How low can the lattice energy of rigid-ion ZnTiF₆ be, over all crystal structures?

Ions are modelled as classical hard spheres with central point charges: Zn²⁺ of radius 0.6 Å, Ti⁴⁺ of radius 0.6 Å and F⁻ of radius 1.35 Å. Two ions that don't overlap have the energy Z_i Z_j/r, with r in Å, so the unit is e²/(4πε₀ Å), about 14.4 eV. The radii only define a model, which needn't reproduce a real compound. Bound E₀, the infimum of the Ewald energy per formula unit over all periodic arrangements with the composition ZnTiF₆, at any density and with any cell.

Bounds are rounded outwards (lower ones down, upper ones up), and the separate crystals' energies up. Gaps come from the printed bounds, as does the final percentage saved, which is rounded up.

Onsager spreads each charge over its ion's surface. By Newton's theorem no pair energy changes, and the total with the self-energies Z²/(2R) is a nonnegative field energy. So E₀ ≥ −(4/0.6 + 16/0.6 + 6/1.35)/2 ≈ −(6.6667 + 26.6667 + 4.4444)/2 ≥ −18.89. Shells of like sign may overlap, since that only lowers their repulsion. So the cations' shells can grow by δ if the anions' shrink by δ. The best δ solves 4/(0.6 + δ)² + 16/(0.6 + δ)² = 6/(1.35 − δ)², and δ = 0.66 gives E₀ ≥ −(4/1.26 + 16/1.26 + 6/0.69)/2 ≈ −(3.1746 + 12.6984 + 8.6957)/2 ≥ −12.29.

The contact distances are Zn–Zn 1.2, Zn–Ti 1.2, Zn–F 1.95, Ti–Ti 1.2, Ti–F 1.95, F–F 2.7, and the radius ratios are 0.44 and 0.44. Each structure type (or its antitype) below has its free parameters tuned within a range and is shrunk until ions touch. Only the nearest shells are listed.
type | F around Zn | F around Ti | touching, to 0.5% | volume (Å³) | E, at most
NaSbF₆ | 6 at 1.95, 24 at 4.36 | 6 at 1.95, 24 at 4.36 | Zn–F, Ti–F | 119 | −9.631
The first is Fm-3m with a = 7.800, Zn at (1/2, 1/2, 1/2), Ti at (0, 0, 0), F at (0.25, 0, 0). Separate crystals, ZnF₂ (rutile type, −2.444) + TiF₄ (SnF₄ type, −7.116), give −9.560.
The NaSbF₆ type lies 2.659 above the better smearing bound. No shells overlap in it, so all of that is field energy.

More generally, replace each pair energy by a smooth h_ij(r) that is no larger beyond contact. If the matrix of Fourier transforms ĥ_ij(k) is positive semidefinite, the sum of h over all pairs and self-pairs is a sum of squares over k, so E₀ ≥ −[h_ZnZn(0) + h_TiTi(0) + 6h_FF(0)]/2. A semidefinite program takes h_ij as a Gaussian-smoothed pair energy plus a polynomial in r² times a Gaussian, and interval arithmetic verifies it. Its dual is the relaxed optimum, a set of neighbour shells (uncertified, and counted only above 0.02 neighbours) that no crystal need have. Gaps are relative to the best lattice energy found.
method | F touching Zn | F touching Ti | h_ZnZn(0), h_TiTi(0), h_FF(0) | lower bound | gap | seconds (per Gaussian width)
ionic radii | – | – | 6.667, 26.667, 0.741 | −18.89 | 96% | –
shifted radii | – | – | 3.175, 12.698, 1.449 | −12.29 | 28% | –
degree 3 | 5.11 | 10.2 | 2.373, 9.492, 1.427 | −10.214 | 6.1% | 0.3
degree 7 | 4.14 | 8.28 | 2.307, 9.227, 1.410 | −9.997 | 3.8% | 1.6
degree 15 | 4.11 | 8.22 | 2.309, 9.235, 1.403 | −9.981 | 3.6% | 4.4
degree 23 | 4.11 | 8.22 | 2.309, 9.235, 1.403 | −9.981 | 3.6% | 8.8
So −9.981 ≤ E₀ ≤ −9.631.

nearest shells | relaxed optimum | NaSbF₆ type
Zn around Zn | 6.08 at 3.86, 8.42 at 4.83 | 12 at 5.52, 6 at 7.80
Ti around Zn | 0.79 at 3.86, 7.43 at 7.59 | 6 at 3.90, 8 at 6.76
F around Zn | 4.11 at 1.95, 16.1 at 3.96 | 6 at 1.95, 24 at 4.36
Ti around Ti | 7.26 at 3.86, 8.41 at 4.83 | 12 at 5.52, 6 at 7.80
F around Ti | 8.22 at 1.95, 32.3 at 3.96 | 6 at 1.95, 24 at 4.36
F around F | 11.9 at 2.70, 14.6 at 4.10 | 8 at 2.76, 6 at 3.90
Without the hard cores between like charges, the bound falls to −11.07, and the optimum has F–F pairs at 1.85.

So forming ZnTiF₆ from the separate crystals above can save at most 4.5% of their lattice energy.